Nine quantum particles joined as a tree with five leaves: bounds from springs

Nine distinguishable particles of mass 1 move in the two-dimensional continuum at zero total momentum. They are bonded along 12, 13, 25, 34, 56, 57, 58, 59, and H = Σpᵢ²/2mᵢ + Σ_bonds v(r), with ħ = 1. Bound the ground-state energy E for v = ln r and v = r.

Bounds are rounded outwards (lower ones down, upper ones up), and the constants in their formulas in the safe direction. Percentages come from the printed numbers.

If the kinetic energy is at least Σap², with each p conjugate to its bond, then E is at least the sum of the lowest levels e(a) of ap² + v. The naive split divides each particle's 1/2m equally among its bonds. Any springs kr²/2 on the bonds give a split that wastes nothing: if their ground state has ⟨r²⟩ = D on a bond, then a = kD²/2 and p = Σₗ⟨rₗ·r⟩pₗ/⟨r²⟩ (optimized Hall–Post). In the tables D, a and e are rounded down in turn, and sums count each bond of a row. For k = 1 the normal modes' z = ω² solve (z − 1)⁴(z⁴ − 12z³ + 45z² − 56z + 9) = 0, and are 0.188, 1, 1, 1, 1, 2.28, 3.48, 6.06, so Σω = ΣD ≈ 10.27.
bonds | naive a | D | a
12 | 1/4 + 1/4 = 1/2 | 1.27407 | 0.81162
13 | 1/4 + 1/4 = 1/2 | 1.29196 | 0.83458
25 | 1/4 + 1/10 = 7/20 | 1.19466 | 0.71360
34 | 1/4 + 1/2 = 3/4 | 1.35788 | 0.92191
56, 57, 58, 59 | 1/10 + 1/2 = 3/5 | 1.28742 | 0.82872

For v = ln r, scaling gives e(a) ≥ 0.526508 + (ln a)/2. The best springs obey k ∝ 1/D, solved by iteration (0.08 s) and rounded.
bond | naive e | e at k = 1 | tuned k | D | a | e
12 | 0.1799 | 0.4221 | 0.9 | 1.33991 | 0.80791 | 0.4198
13 | 0.1799 | 0.4360 | 0.87 | 1.38607 | 0.83571 | 0.4367
25 | 0.0015 | 0.3577 | 1 | 1.20705 | 0.72848 | 0.3681
34 | 0.3826 | 0.4858 | 0.79 | 1.52390 | 0.91729 | 0.4833
56 (×4) | 0.2710 | 0.4325 | 0.88 | 1.37041 | 0.82633 | 0.4311
Summing over bonds gives E ≥ 1.8279 (naive), 3.4316 (k = 1) and 3.4323 (tuned k). Parabolas α + 0.688 kr²/2 that touch v lie above it, so envelope theory gives Σα + Σω ≤ −2.0082 + 9.6467 × √0.688, and E ≤ 5.9934. A Gaussian with variances sD has ⟨H⟩ ≤ 2.4117/s + 4 ln s + 1.7083, so E ≤ 3.6845 at s = 0.603. Write it as exp(−ρ²/4s). Any function of this hyperradius ρ sees at most −0.60293∇² + 8 ln ρ − 9.1268 in 16 dimensions, the operator that reproduces those terms, so E ≤ 3.6433. On a tree, a product of two-body ground states has no cross terms, so E ≤ 8 e(1) ≤ 4.2121, as e(1) ≤ 0.526509.
Thus 3.4323 ≤ E ≤ 3.6433. Relative to ⟨T⟩ = 4, the three splits fall short by 45%, 5.3% and 5.3%, and the envelope misses by 59%. Tuning the springs closes under 1% of the gap left at k = 1.

For v = r, scaling gives e(a) ≥ 1.73721 a^(1/3). The best springs obey k ∝ 1/√D, solved by iteration (0.08 s) and rounded.
bond | naive e | e at k = 1 | tuned k | D | a | e
12 | 1.378 | 1.62045 | 0.96 | 1.29908 | 0.81005 | 1.61940
13 | 1.378 | 1.63559 | 0.95 | 1.32584 | 0.83497 | 1.63584
25 | 1.224 | 1.55240 | 1 | 1.19958 | 0.71949 | 1.55666
34 | 1.578 | 1.69075 | 0.92 | 1.41453 | 0.92041 | 1.68984
56 (×4) | 1.465 | 1.63175 | 0.95 | 1.32011 | 0.82777 | 1.63113
Summing over bonds gives E ≥ 11.418 (naive), 13.02619 (k = 1) and 13.02626 (tuned k). Parabolas α + 0.888 kr²/2 that touch v lie above it, so envelope theory gives Σα + Σω ≤ 4.726 + 10.025 × √0.888, and E ≤ 14.173. A Gaussian with variances sD has ⟨H⟩ ≤ 2.5061/s + 11.495 √s, so E ≤ 13.075 at s = 0.575. Functions of its hyperradius see at most −0.62653∇² + 2.9190 ρ in 16 dimensions, so E ≤ 13.066. On a tree, a product of two-body ground states has no cross terms, so E ≤ 8 e(1) ≤ 13.898, as e(1) ≤ 1.73722.
Thus 13.02626 ≤ E ≤ 13.066. Relative to the best upper bound, the three splits fall short by 13%, 0.30% and 0.30%, and the envelope misses by 8.5%. Tuning the springs closes under 1% of the gap left at k = 1.